Two-dimensional Be₂⁷⁺ at a bond length of 1.5, odd in x: a lower bound from the local energy, built term by term

An electron moves in the xz plane around two fixed nuclei on the z axis: A, of charge 4, at z = −0.75, and B, of charge 4, at z = 0.75. Its distances are a from A and b from B. E is the lowest level that is odd in x. In atomic units, without the constant Coulomb energy between A and B,
  H = −∇²/2 + V, with V = −4/a − 4/b.
A large variational calculation gives E ≈ −6.56672 (computed), and the continuum for this symmetry starts at 0. The task is to prove a lower bound without a basis set.

Use the elliptic coordinates λ = 2(a + b)/3 and μ = 2(a − b)/3, and let p = λ² − μ², so that λ ≥ 1, −1 ≤ μ ≤ 1 and V = −32λ/(3p). The lowest state is unique and has no nodes beyond those that its symmetry forces, so it is χ times a function of λ and μ that is even in μ, where χ = x. As ∇²χ = 0, ∇²(χf) = χΔf, where Δf = ∇²f + 2∇χ·∇f/χ. Then
  |∇λ|² = 16(λ² − 1)/(9p), |∇μ|² = 16(1 − μ²)/(9p), ∇λ·∇μ = 0, Δλ = 16λ/(3p), Δμ = −16μ/(3p).

The local energy of φ = χ exp(−S) is
  W = Hφ/φ = V + ΔS/2 − |∇S|²/2.
For any state ψ of this form, integration by parts gives ⟨ψ|H − W|ψ⟩ = ∫|∇ψ − ψ∇φ/φ|²/2 ≥ 0, so E ≥ inf W (Barta's inequality). Here S must be finite inside the region. It may have cusps, but no kink across a line, which would add a delta function to W. W is concave in the coefficients of S, so optimizing them is a convex problem with one constraint for each configuration, and only a few constraints are active. Adding a multiple of f to S changes W at the rate Δf/2 − ∇S·∇f. It can raise the best bound by at most its coefficient times the sum of these rates, weighted by the active constraints' Lagrange multipliers. Limits are for ε → 0⁺. Where W diverges, the constraint is that its leading coefficient is not negative, and the rates are those of that coefficient. The rates use the printed coefficients. Multipliers and optimized values are only computed. The multipliers add up to 1, apart from those where W diverges, and negligible ones are left out. “Proved” means that W ≥ the bound, with its denominators cleared, was verified rigorously for all configurations by Bernstein subdivision. Proved bounds are rounded down, and the gaps and their percentages come from the bounds and E as printed.

Start with S = αλ, for which
  W = −8α²(λ² − 1)/(9p) + 8(α − 4)λ/(3p).
With α = 4, E ≥ −14.3 is proved, which leaves a gap of 7.7 to the computed E.
At the optimum, the active constraints are:
  (1) λ = 2, μ = 1 (on the axis, 0.75 from B): W = −8α²/9 + 16α/9 − 64/9, multiplier 1
  (2) λ = 1 + ε, μ = 1 (at B): εW → 4α/3 − 16/3, multiplier 4

Each new term comes from a scan of simple ones, with constants sized from the variational wave function. Every candidate in turn is added, with all the coefficients roughly optimized, and one is picked by how much of the gap it closes, with a penalty for a long Δf. The other candidates shown are sampled afterwards, favouring those that gain, but leaving out any that beat it or nearly tie. Pairs of the candidates shown are tried too, though some may be skipped. A pair is kept only if it looks clearly better than those tried that include the term picked and have no tiny coefficient. The search also tries dropping a term that it added earlier, or changing any constant in it. These tries are reported only when they are adopted.

Round 1. About 35 candidates are tried for a term βf, including these:
  f = μ², Δf = 32(1 − 4μ²)/(9p).
  f = ln(2 + λ² − μ²), Δf = (64(λ² − μ² − λ⁴ + μ⁴)/(2 + λ² − μ²)² − 64(1 − 2λ² − 2μ²)/(2 + λ² − μ²))/(9p).
  f = λ², Δf = 32(4λ² − 1)/(9p). It makes ε²W → −32β²/9 at λ = 1/ε + 1, μ = 0, so β = 0.
  f = ln(0.5 + λ), Δf = (48λ/(0.5 + λ) − 16(λ² − 1)/(0.5 + λ)²)/(9p).
The rates are left out, because not all their weighted sums are reliable.
With all the coefficients optimized again:
  f | best β | bound
  μ² | −0.95 | −6.9
  ln(2 + λ² − μ²) | 2.7 | −7.9
  ln(0.5 + λ) | no gain (meaning under about 1% of what is left to gain)
Keep μ², so that S = αλ + βμ².
With β = −1 and α = 2.45, E ≥ −6.87 is proved, which leaves a gap of 0.30.
At the optimum, the active constraint is:
  (1) λ = 1.35, μ = 0.7 (0.49 from B): multiplier 1

Round 2. About 35 candidates are tried for a term γf, including these:
  f = μ⁴, Δf = 64(μ² − 2μ⁴)/(3p).
  f = ln(1 + μ²), Δf = (32(1 − 4μ²)/(1 + μ²) + 64(μ⁴ − μ²)/(1 + μ²)²)/(9p).
  f = 1/(2 + μ) + 1/(2 − μ), Δf = 128(13μ² − 4)/(9(λ² − μ²)(μ² − 4)³).
  f = λ². It makes ε²W → −32γ²/9 at λ = 1/ε + 1, μ = 0, so γ = 0.
The rates are left out, because not all their weighted sums are reliable.
With all the coefficients optimized again:
  f | best γ | bound
  μ⁴ | 0.15 | −6.695
  ln(1 + μ²) | −0.71 | −6.659
  1/(2 + μ) + 1/(2 − μ) | 1.3 | −6.732
Keep ln(1 + μ²), so that S = αλ + βμ² + γ ln(1 + μ²).
With γ = −0.7, β = −0.518 and α = 2.4, E ≥ −6.661 is proved, which leaves a gap of 0.094.
At the optimum, the active constraints are:
  (1) λ = 1.36, μ = 0.78 (0.44 from B): multiplier 0.58
  (2) λ = 1.36, μ = 0 (in the midplane): multiplier 0.42
Constraint (2) lies on μ = 0, where
  W = 16(β + γ)/(9λ²) − 8α²(λ² − 1)/(9λ²) + 8(α − 4)/(3λ).

Round 3. About 30 candidates are tried for a term δf, including these:
  f = ln(0.5 + λ).
  f = μ²/(0.5 + λ), Δf = (32(1 − 4μ²)/(0.5 + λ) − 48λμ²/(0.5 + λ)² + 32μ²(λ² − 1)/(0.5 + λ)³)/(9p).
  f = ln(5 + λ²), Δf = (32(4λ² − 1)/(5 + λ²) + 64(λ² − λ⁴)/(5 + λ²)²)/(9p).
  f = ln(1.3 + μ) + ln(1.3 − μ), Δf = (−48μ/(1.3 + μ) − 16(1 − μ²)/(1.3 + μ)² + 48μ/(1.3 − μ) − 16(1 − μ²)/(1.3 − μ)²)/(9p).
With all the coefficients optimized again:
  f | rates at (1), (2) | weighted sum | best δ | bound
  ln(0.5 + λ) | −0.18, −0.12 | −0.15 | −0.50 | −6.584
  μ²/(0.5 + λ) | −0.29, 0.52 | 0.050 | 0.17 | −6.653
  ln(5 + λ²) | 0.082, 0.055 | 0.071 | 0.97 | −6.593
  ln(1.3 + μ) + ln(1.3 − μ) | 0.11, −0.57 | −0.18 | −0.041 | −6.652
Keep ln(0.5 + λ), so that S = αλ + βμ² + γ ln(1 + μ²) + δ ln(0.5 + λ).
With δ = −0.5, γ = −0.7, β = −0.5 and α = 2.665, E ≥ −6.5849 is proved, which leaves a gap of 0.018.
At the optimum, the active constraints are:
  (1) λ = 1.53, μ = 0 (in the midplane): multiplier 0.53
  (2) λ = 1.52, μ = 0.78 (0.56 from B): multiplier 0.36
  (3) λ = 1, μ = 0.78 (between A and B, 0.17 from B): multiplier 0.1
  (4) λ = 1, μ = 0 (between A and B, in the midplane): W = 8α/3 + 16β/9 + 16γ/9 + 16δ/9 − 32/3, multiplier 0.01
Constraint (3) lies on λ = 1, where
  W = 16β/9 + 16γ/(9(1 + μ²)) − 16γμ²/(3(1 + μ²)(1 − μ²)) − 32γμ²/(9(1 + μ²)²) + 8(3α + 2δ − 12)/(9(1 − μ²)) − 16βμ²/(3(1 − μ²)) − 8(2βμ + 2γμ/(1 + μ²))²/9.

Round 4. About 25 candidates are tried for a term ηf, including these:
  f = 1/λ², Δf = −32/(3λ⁴p).
  f = ln(1.5 − μ²), Δf = (32(4μ² − 1)/(1.5 − μ²) + 64(μ⁴ − μ²)/(1.5 − μ²)²)/(9p).
  f = μ⁴.
  f = ln(1.3 + μ) + ln(1.3 − μ).
  f = ln(0.5 + λ² − μ²), Δf = (64(λ² − μ² − λ⁴ + μ⁴)/(0.5 + λ² − μ²)² − 64(1 − 2λ² − 2μ²)/(0.5 + λ² − μ²))/(9p).
The rates are left out, because not all their weighted sums are reliable.
With all the coefficients optimized again:
  f | best η | bound
  1/λ² | −0.0071 | −6.5815
  ln(1.5 − μ²) | −0.024 | −6.5776
  μ⁴ | 0.043 | −6.5722
  ln(1.3 + μ) + ln(1.3 − μ) | −0.042 | −6.5767
  ln(0.5 + λ² − μ²) | no gain
Keep μ⁴, so that S = αλ + βμ² + γ ln(1 + μ²) + δ ln(0.5 + λ) + ημ⁴.
With η = 0.042, δ = −0.505, γ = −0.5355, β = −0.6526 and α = 2.6641, E ≥ −6.5724 is proved, which leaves a gap of 0.0057.
At the optimum, the active constraints are:
  (1) λ = 1.53, μ = 0 (in the midplane): multiplier 0.42
  (2) λ = 1.53, μ = 0.67 (0.65 from B): multiplier 0.32
  (3) λ = 1, μ = 0.67 (between A and B, 0.25 from B): multiplier 0.15
  (4) λ = 1.53, μ = 1 (on the axis, 0.40 from B): multiplier 0.11
Constraint (4) lies on μ = 1, where
  W = 8δλ/(3(0.5 + λ)(λ² − 1)) − 8δ/(9(0.5 + λ)²) − 8(2β + γ + 4η)/(3(λ² − 1)) + 8(α − 4)λ/(3(λ² − 1)) − 8(α + δ/(0.5 + λ))²/9.

Round 5. About 18 candidates are tried for a term ζf, including these:
  f = λ². It makes ε²W → −32ζ²/9 at λ = 1/ε + 1, μ = 0, so ζ = 0.
  f = ln(λ² + μ²), Δf = 64(1 + λ² + μ²)/(9(λ² + μ²)²).
  f = ln(0.1 + μ²), Δf = (32(1 − 4μ²)/(0.1 + μ²) + 64(μ⁴ − μ²)/(0.1 + μ²)²)/(9p).
  f = 1/λ, Δf = −16(2/λ³ + 1/λ)/(9p).
  f = μ²/(0.3 + μ²), Δf = −320(14μ² − 1)/((3 + 10μ²)³(λ² − μ²)).
With all the coefficients optimized again:
  f | rates at (1), (2), (3), (4) | weighted sum | best ζ | bound
  ln(λ² + μ²) | −1.0, −1.3, 6.3, −2.6 | −0.18 | no gain
  ln(0.1 + μ²) | 7.6, −1.2, −4.2, −3.6 | 1.8 | 0.0011 | −6.5711
  1/λ | 0.59, 0.73, −4.8, 1.0 | −0.13 | −0.027 | −6.5695
  μ²/(0.3 + μ²) | 2.5, −0.57, −2.0, −0.71 | 0.49 | 0.0043 | −6.5707
Keep 1/λ, so that S = αλ + βμ² + γ ln(1 + μ²) + δ ln(0.5 + λ) + ημ⁴ + ζ/λ.
With ζ = −0.026, η = 0.042, δ = −0.59, γ = −0.535, β = −0.6525 and α = 2.69587, E ≥ −6.5696 is proved, which leaves a gap of 0.0029.

In all, S = 2.69587λ − 0.6525μ² − 0.535 ln(1 + μ²) − 0.59 ln(0.5 + λ) + 0.042μ⁴ − 0.026/λ
gives E ≥ −6.5696. The gap is 0.037% of the first one, and 0.044% of the binding energy. Optimized, all the terms give −6.5695, and leaving out one that was added earlier would give:
  without μ²: −6.624
  without ln(1 + μ²): −6.617
  without ln(0.5 + λ): −6.591
  without μ⁴: −6.5813